Keeping one direction of a positive remainder for a cosh-type well in two-dimensional hyperbolic space

(a) A particle in two-dimensional hyperbolic space of curvature −1 has H = −∇² + V with V = 4 cosh²r + 6 sech²r (ħ²/2m = 1), where r is the distance from a fixed point. E₀ is its lowest energy. Compare V with a solvable potential, then improve that bound by the Cauchy–Schwarz inequality.
(b) As in (a), with V = 9 cosh²r + 6 sech²r.

Bounds are rounded outwards (lower ones down, upper ones up). Percentages come from the rounded numbers as printed.

(a) The ground state has no node, so work among radial states. Here ∇²ψ = ψ″ + ψ′ coth r, with weight sinh r. Put y = sech²r ∈ (0, 1], so that y′ = −2y tanh r, tanh²r = 1 − y and V = 4/y + 6y.

With the Pöschl–Teller potential V₀ = −99y/4, H₀ has levels eₙ = 1/4 − (4 − 2n)² for n < 2, and a continuum from 1/4. It has φ = (sech r)^(9/2) at energy e₀ = −63/4 and a gap Δ = 12 above it. The remainder P = V − V₀ − 22 is nonnegative,
  y(V − V₀ − 22) = 4 − 22y + 123y²/4 = (121/4)(y − 4/11)² + y²/2 ≥ 0
and dropping it gives E₀ ≥ −63/4 + 22 = 25/4.

Keep instead P ≥ |Pφ⟩⟨Pφ|/⟨P⟩ and H₀ ≥ e₀ + Δ(1 − |φ⟩⟨φ|). Their sum exceeds e₀ by at least the lower eigenvalue δ of a 2 × 2 matrix on the span of φ and Pφ, with trace Δ + ⟨P²⟩/⟨P⟩ and determinant Δ⟨P⟩. Averaging over the normalized φ², ⟨yⁿ⁺¹⟩/⟨yⁿ⟩ = (n + 4)/(n + 5), so ⟨1/y²⟩ = 2, ⟨1/y⟩ = 4/3, ⟨y⟩ = 4/5 and ⟨y²⟩ = 2/3. Then
  ⟨P⟩ = ⟨4/y − 22 + 123y/4⟩ = 16/3 − 22 + 123/5 = 119/15
  ⟨P²⟩ = ⟨16/y² − 176/y + 730 − 1353y + 15129y²/16⟩ = 32 − 704/3 + 730 − 5412/5 + 5043/8 = 9037/120
  trace = 12 + (9037/120)/(119/15) = 2923/136 and determinant = 476/5
so E₀ ≥ 25/4 + δ = 25/4 + 2923/272 − √((2923/272)² − 476/5) > 12.49. From above, φ itself gives E₀ ≤ 25/4 + 119/15 = 851/60 < 14.19.

Take ψ = (1 − y/2)φ with φ = (sech r)^(7/2), so that ψ′/φ = (11y/4 − 7/2) tanh r. Averaging over the normalized φ², ⟨yⁿ⁺¹⟩/⟨yⁿ⟩ = (n + 3)/(n + 4), so ⟨1/y⟩ = 3/2, ⟨y⟩ = 3/4, ⟨y²⟩ = 3/5 and ⟨y³⟩ = 1/2. Then
  norm = ⟨1 − y + y²/4⟩ = 1 − 3/4 + 3/20 = 2/5
  kinetic = ⟨49/4 − 63y/2 + 429y²/16 − 121y³/16⟩ = 49/4 − 189/8 + 1287/80 − 121/32 = 149/160
  potential = ⟨4/y − 4 + 7y − 6y² + 3y³/2⟩ = 6 − 4 + 21/4 − 18/5 + 3/4 = 22/5
and E₀ ≤ (149/160 + 22/5)/(2/5) = 853/64 < 13.33.

So 12.49 ≤ E₀ ≤ 13.33, a gap of 25% of the zero-point energy (3.38). Numerically (uncertified) E₀ ≈ 13.179. On the same scale the lower bounds 6.25 and 12.49 miss it by 205% and 20%, and the upper bounds 14.19 and 13.33 by 30% and 4.5%. The projection recovers 90% of what dropping P lost.

(b) Put y = sech²r ∈ (0, 1], so that y′ = −2y tanh r, tanh²r = 1 − y and V = 9/y + 6y.

With the Pöschl–Teller potential V₀ = −99y/4, H₀ has levels eₙ = 1/4 − (4 − 2n)² for n < 2, and a continuum from 1/4. It has φ = (sech r)^(9/2) at energy e₀ = −63/4 and a gap Δ = 12 above it. The remainder P = V − V₀ − 133/4 is nonnegative,
  y(V − V₀ − 133/4) = 9 − 133y/4 + 123y²/4 = (123/4)(y − 133/246)² + 23/1968 ≥ 0
and dropping it gives E₀ ≥ −63/4 + 133/4 = 35/2.

Averaging over the normalized φ², ⟨yⁿ⁺¹⟩/⟨yⁿ⟩ = (n + 4)/(n + 5), so ⟨1/y²⟩ = 2, ⟨1/y⟩ = 4/3, ⟨y⟩ = 4/5 and ⟨y²⟩ = 2/3. Then
  ⟨P⟩ = ⟨9/y − 133/4 + 123y/4⟩ = 12 − 133/4 + 123/5 = 67/20
  ⟨P²⟩ = ⟨81/y² − 1197/(2y) + 26545/16 − 16359y/8 + 15129y²/16⟩ = 162 − 798 + 26545/16 − 16359/10 + 5043/8 = 1403/80
  trace = 12 + (1403/80)/(67/20) = 4619/268 and determinant = 201/5
so E₀ ≥ 35/2 + δ = 35/2 + 4619/536 − √((4619/536)² − 201/5) > 20.281. From above, φ itself gives E₀ ≤ 35/2 + 67/20 = 417/20 = 20.85.

Take ψ = (1 − 2y/3)φ with φ = (sech r)^(11/2), so that ψ′/φ = (5y − 11/2) tanh r. Averaging over the normalized φ², ⟨yⁿ⁺¹⟩/⟨yⁿ⟩ = (n + 5)/(n + 6), so ⟨1/y⟩ = 5/4, ⟨y⟩ = 5/6, ⟨y²⟩ = 5/7 and ⟨y³⟩ = 5/8. Then
  norm = ⟨1 − 4y/3 + 4y²/9⟩ = 1 − 10/9 + 20/63 = 13/63
  kinetic = ⟨121/4 − 341y/4 + 80y² − 25y³⟩ = 121/4 − 1705/24 + 400/7 − 125/8 = 61/84
  potential = ⟨9/y − 12 + 10y − 8y² + 8y³/3⟩ = 45/4 − 12 + 25/3 − 40/7 + 5/3 = 99/28
and E₀ ≤ (61/84 + 99/28)/(13/63) = 537/26 < 20.654.

So 20.281 ≤ E₀ ≤ 20.654, a gap of 6.6% of the zero-point energy (5.62). Numerically (uncertified) E₀ ≈ 20.6197. On the same scale the lower bounds 17.500 and 20.281 miss it by 56% and 6.0%, and the upper bounds 20.850 and 20.654 by 4.1% and 0.61%. The projection recovers 89% of what dropping P lost.